Glauber dynamics of the Ising model with mixed couplings on the stack of kagome layers

Every site of the stack of kagome layers (each site has 4 in-plane bonds and 2 interlayer bonds) has a spin + or −. A configuration's weight has a factor 3/2 per in-plane bond with equal spins and 3/5 per interlayer bond with equal spins. At rate 1 each site is redrawn given the rest. Bound the generator's least nonzero decay rate Δ, for all large periodic systems whose sides are multiples of 6 cells.

All bounds and ranges are rounded outwards (lower limits down, upper ones up).

Dobrushin's bound. A one-site difference between two coupled copies heals at rate 1. It spreads to a neighbour no faster than its influence, the total variation by which it changes that neighbour's law. So Δ ≥ 1 − Σ influence. Throughout, outside neighbours are treated as independent, even if shared or adjacent, which only adds cases. A site's law, as one neighbour (the partner) changes, with one row for each value of its odds:
other neighbours | odds +:− without the partner | P(+) if the partner is +, − | influence (decimals rounded up)
in-plane bond (largest only):
in-plane +++, interlayer ++ | 243:200 | 729/1129, 81/181 | 0.1982
in-plane +++, interlayer +− | 27:8 | 81/97, 9/13 | 180/1261
in-plane ++−, interlayer ++ | 27:50 | 81/181, 9/34 | 1125/6154
in-plane ++−, interlayer +− | 3:2 | 9/13, 1/2 | 5/26
in-plane +−−, interlayer +− | 2:3 | 1/2, 4/13 | 5/26
in-plane +−−, interlayer −− | 50:27 | 25/34, 100/181 | 1125/6154
in-plane −−−, interlayer +− | 8:27 | 4/13, 16/97 | 180/1261
in-plane −−−, interlayer −− | 200:243 | 100/181, 400/1129 | 0.1982
interlayer bond (largest only):
in-plane ++++, interlayer + | 243:80 | 729/1129, 81/97 | 0.1894
in-plane +++−, interlayer + | 27:20 | 81/181, 9/13 | 576/2353
in-plane +++−, interlayer − | 15:4 | 9/13, 25/29 | 64/377
in-plane ++−−, interlayer + | 3:5 | 9/34, 1/2 | 4/17
in-plane ++−−, interlayer − | 5:3 | 1/2, 25/34 | 4/17
in-plane +−−−, interlayer + | 4:15 | 4/29, 4/13 | 64/377
in-plane +−−−, interlayer − | 20:27 | 4/13, 100/181 | 576/2353
in-plane −−−−, interlayer − | 80:243 | 16/97, 400/1129 | 0.1894
With the largest influences rounded up, 1 − (4·0.1982 + 2·0.2448) is about −0.28, so it fails.

Pairs. Minus the generator is a sum H of projectors hₓ = 1 − (conditional average over site x), which commute unless adjacent, so H² ≥ H + Σ{h,h′} over bonds. Also {h,h′} ≥ −c(h + h′), with c the two sites' maximal correlation given the rest. The largest distinct values:
bond | their odds without each other | joint weights | c²
in-plane | 243:200, 243:200 | [[59049,32400], [32400,40000]] | 0.03928
interlayer | 27:20, 27:20 | [[729,900], [900,400]] | 518400²/(1629·1300·1629·1300) = 0.0599
So the largest c on each bond equals the largest influence, and this gains nothing on Dobrushin.

Clusters. A semidefinite program shares the products in H² among the bonds and the connected sets of k sites, so that each set's Σb{h,h′} + Σah is ≥ 0 for every boundary. Then Δ ≥ 1 − Σa, summed over the sets that contain a site.
k | shapes | boundary cases | Δ ≥ (each a constant) | Δ ≥ (each a depends on the neighbours) | unknowns in the latter | seconds
2 | 2 | 133 | fails (≈ −0.28) | fails (≈ −0.17) | 44 | 0.05
3 | 4 | 2235 | fails (≈ −0.25) | fails (≈ −0.13) | 241 | 3

Upper bound. Δ ≤ ⟨H²⟩/⟨H⟩ for any test function. Take Σεₓuₓ, with u = 1, −1 on +, − and ε changing sign across interlayer bonds only. With dₓ = hₓuₓ, the ratio is 1 + 2Σ_bonds Re(ε*ε′)⟨dd′⟩/Σ_sites |ε|²⟨d²⟩. Each average lies between its extremes over all boundary conditions of a surrounding patch:
patch | ⟨d²⟩ | ⟨dd′⟩ in-plane | ⟨dd′⟩ interlayer | Δ ≤
12 sites (0.03 s) | 0.401 to 0.842 | −0.15 to −0.04 | 0.054 to 0.183 | 0.682
14 sites (0.04 s) | 0.414 to 0.821 | −0.143 to −0.042 | 0.056 to 0.182 | 0.659
20 sites (1 s) | 0.435 to 0.798 | −0.133 to −0.047 | 0.062 to 0.172 | 0.610
Per cell, the last is 1 + (−12·0.047 − 6·0.062)/(3·0.798). So Δ ≤ 0.610, and none of these lower bounds is positive.